Charge transfer with three strictly correlated electrons on 6 sites of a simple cubic lattice

A finite lattice model has three electrons, at most one per site. The sites are A (0,0,0), B (0,0,1), C (3,2,0), D (2,0,1), E (2,1,1), F (3,1,1). The Coulomb pair energy 36/r is rounded to w = 36, 25, 21, 18, 16, 15, 11, 11, 10, 10 at squared distances r² = 1, 2, 3, 4, 5, 6, 10, 11, 13, 14. For 0 ≤ x ≤ 1 the mean occupations are ρ = A 1 − x, B 0.5, C x, D 0.9, E 0.4, F 0.2. A plan is a mixture of configurations (lists of occupied sites) with these means, and V(x) is the least mean repulsion of any plan.

The pair energies are
   B  C  D  E  F
A 36 10 16 15 11
B    10 18 16 11
C       15 21 25
D          36 25
E             36

Lower bounds. For a potential u on the sites, let c be the least of repulsion minus summed u over the 20 configurations. Averaging over a plan gives V(x) ≥ c + Σ u_i ρ_i(x), a line of slope u_C − u_A. Each u below is optimal at the stated x, and a configuration that attains c is in brackets.
1. At x = 0, u = (27, 29, 0, 29, 26, 11) has c = 70 − 85 = −15 (ABD) and Σuρ = 80.2 − 27x, so V ≥ 65.2 − 27x.
2. At x = 1, u = (0, 2, 13, 27, 31, 24) has c = 41 − 40 = 1 (ACD) and Σuρ = 42.5 + 13x, so V ≥ 43.5 + 13x.
3. Lines 1 and 2 cross at x ≈ 0.54, where u = (0, 2, 5, 27, 31, 16) has c = 41 − 32 = 9 (ACD) and Σuρ = 40.9 + 5x, so V ≥ 49.9 + 5x.
4. Lines 1 and 3 cross at x ≈ 0.48, where u = (20, 22, 0, 22, 26, 11) has c = 67 − 68 = −1 (ABE) and Σuρ = 63.4 − 20x, so V ≥ 62.4 − 20x.

Upper bounds. At both ends, and wherever the highest line changes, a plan attains it:
x = 0: 0.4 ABD + 0.3 ADE + 0.2 ADF + 0.1 ABE costs 0.4·70 + 0.3·67 + 0.2·52 + 0.1·67 = 65.2.
Lines 1 and 4, x = 2.8/7 = 0.4: 0.3 ADE + 0.2 ACD + 0.2 BCD + 0.2 BDF + 0.1 ABE costs 0.3·67 + 0.2·41 + 0.2·43 + 0.2·54 + 0.1·67 = 54.4.
Lines 4 and 3, x = 12.5/25 = 0.5: 0.3 ADE + 0.2 ACD + 0.2 BCD + 0.2 BDF + 0.1 BCE costs 0.3·67 + 0.2·41 + 0.2·43 + 0.2·54 + 0.1·47 = 52.4.
Lines 3 and 2, x = 6.4/8 = 0.8: 0.3 CDE + 0.2 ACD + 0.2 BCD + 0.2 BDF + 0.1 BCE costs 0.3·72 + 0.2·41 + 0.2·43 + 0.2·54 + 0.1·47 = 53.9.
x = 1: 0.4 BCD + 0.3 CDE + 0.2 CDF + 0.1 BCE costs 0.4·43 + 0.3·72 + 0.2·65 + 0.1·47 = 56.5.
Mixing neighbouring plans attains it in between, so V is exact throughout. Its greatest sag below its end-to-end chord is 8.45, and relative to that the largest gap was 24% with 2 lines and 6.5% with 3.

At a kink two potentials are optimal, so their difference stops a combination of counts n from fluctuating:
x | slope | in every optimal plan
0.4 | −27 → −20 | n(CEF) = 1
0.5 | −20 → 5 | n(AB) = 1
0.8 | 5 → 13 | n(CF) = 1
For any bias b between −20 and 5, V(x) − bx is least at x = 0.5.